Intermediate Hamiltonians for a spiked oscillator

In the continuum in three dimensions, H = −∇² + V(r) (ħ = 1, mass ½), with V(r) = r² + 0.1/r^(5/2). Bound the lowest level E with ℓ = 0 and with ℓ = 1, by splitting off a solvable harmonic Hamiltonian H₀ and projecting the rest on N functions. Errors, in brackets, are relative to the kinetic energy.

Bounds are rounded outwards (lower ones down, upper ones up). Errors come from the printed numbers.

Write H = H₀ + W with W > 0. By Cauchy–Schwarz, W ≥ Σ|i⟩(B⁻¹)ᵢⱼ⟨j| for any N functions, where Bᵢⱼ = ⟨i|1/W|j⟩. Bazley takes H₀'s lowest eigenstates, so the levels are bounded below by those of an N×N matrix, but capped at the first level of H₀ that is left out. Ritz's upper bound uses ⟨i|W|j⟩ in place of B⁻¹. Integrals and eigenvalues are enclosed in interval arithmetic, and errors are measured from the middle of a validated node count's interval. The tables give that matrix's lowest eigenvalue, the cap, and the resulting bounds.

For ℓ = 0, 3.2668 < E < 3.2669, with a kinetic energy near 1.40, and the next level is between 7.3040 and 7.3041, with a kinetic energy near 3.39. The base potential r² leaves W = 0.1/r^(5/2). H₀'s levels begin 3, 7 and 11, and its first two reduced radial functions are r e^(−r²/2) and (1 − 2r²/3)r e^(−r²/2). In the first, ⟨1/W⟩ ≈ 18.1484, whose inverse 0.0551013 replaces ⟨W⟩ ≈ 0.409106. For N = 2, with normalized functions, B ≈ [[18.14839, −18.52263], [−18.52263, 52.17663]] and B⁻¹ ≈ [[0.0864089, 0.0306750], [0.0306750, 0.0300553]].
N | matrix's lowest | cap | lower | Ritz | lower, next level
1 | 3.055 | 7 | 3.05 (15%) | 3.41 (10%) | 7.00 (9.0%)
2 | 3.086 | 11 | 3.08 (13%) | 3.367 (7.2%) | 7.03 (8.1%)
3 | 3.107 | 15 | 3.10 (12%) | 3.351 (6.0%) | 7.05 (7.5%)
4 | 3.122 | 19 | 3.12 (10%) | 3.341 (5.3%) | 7.07 (6.9%)
6 | 3.142 | 27 | 3.14 (9.1%) | 3.329 (4.4%) | 7.10 (6.0%)

Lowering the base to r² − 6 makes W more nearly constant, but lowers the caps. In its lowest state, ⟨1/W⟩ ≈ 0.161016, whose inverse 6.21056 replaces ⟨W⟩ ≈ 6.40911. For N = 2, with normalized functions, B ≈ [[0.161016, −0.00472012], [−0.00472012, 0.161245]] and B⁻¹ ≈ [[6.21590, 0.181958], [0.181958, 6.20707]].
N | matrix's lowest | cap | lower | Ritz | lower, next level
1 | 3.2106 | 1 | 1.00 (162%) | 3.41 (10%) | 1.00 (186%)
2 | 3.2076 | 5 | 3.207 (4.3%) | 3.367 (7.2%) | 5.00 (68%)
3 | 3.2085 | 9 | 3.208 (4.2%) | 3.351 (6.0%) | 7.211 (2.7%)
4 | 3.20996 | 13 | 3.209 (4.1%) | 3.341 (5.3%) | 7.212 (2.7%)
6 | 3.2131 | 21 | 3.213 (3.8%) | 3.329 (4.4%) | 7.217 (2.6%)
The cap sets the lower bound on E at N = 1.
The lowered base gives the better lower bound on E at N = 2, 3, 4 and 6.

For ℓ = 1, 5.066697 < E < 5.066698, with a kinetic energy near 2.46, and the next level is between 9.07467 and 9.07468, with a kinetic energy near 4.46. With the base r², H₀'s levels begin 5, 9 and 13, and its first two reduced radial functions are r²e^(−r²/2) and (1 − 2r²/5)r²e^(−r²/2). In the first, ⟨1/W⟩ ≈ 33.27205, whose inverse 0.0300553 replaces ⟨W⟩ ≈ 0.0681844. For N = 2, with normalized functions, B ≈ [[33.2721, −26.3039], [−26.3039, 70.7031]] and B⁻¹ ≈ [[0.0425782, 0.0158405], [0.0158405, 0.0200368]].
N | matrix's lowest | cap | lower | Ritz | lower, next level
1 | 5.0301 | 9 | 5.030 (1.5%) | 5.0682 (0.061%) | 9.000 (1.7%)
2 | 5.0425 | 13 | 5.042 (1.0%) | 5.06746 (0.031%) | 9.020 (1.2%)
3 | 5.0491 | 17 | 5.049 (0.72%) | 5.06721 (0.021%) | 9.033 (0.93%)
4 | 5.0531 | 21 | 5.053 (0.56%) | 5.06708 (0.016%) | 9.042 (0.73%)
6 | 5.05754 | 29 | 5.0575 (0.37%) | 5.06695 (0.010%) | 9.052 (0.51%)

Lowering the base to r² − 6 makes W more nearly constant, but lowers the caps. In its lowest state, ⟨1/W⟩ ≈ 0.164870, whose inverse 6.06538 replaces ⟨W⟩ ≈ 6.06818. For N = 2, with normalized functions, B ≈ [[0.164870, −0.00136357], [−0.00136357, 0.164729]] and B⁻¹ ≈ [[6.06580, 0.0502106], [0.0502106, 6.07099]].
N | matrix's lowest | cap | lower | Ritz | lower, next level
1 | 5.06538 | 3 | 3.00 (84%) | 5.0682 (0.061%) | 3.00 (136%)
2 | 5.06517 | 7 | 5.0651 (0.065%) | 5.06746 (0.031%) | 7.00 (47%)
3 | 5.06524 | 11 | 5.0652 (0.061%) | 5.06721 (0.021%) | 9.0712 (0.078%)
4 | 5.06533 | 15 | 5.0653 (0.057%) | 5.06708 (0.016%) | 9.0713 (0.076%)
6 | 5.06552 | 23 | 5.0655 (0.049%) | 5.06695 (0.010%) | 9.0717 (0.067%)
The cap sets the lower bound on E at N = 1.
The lowered base gives the better lower bound on E at N = 2, 3, 4 and 6.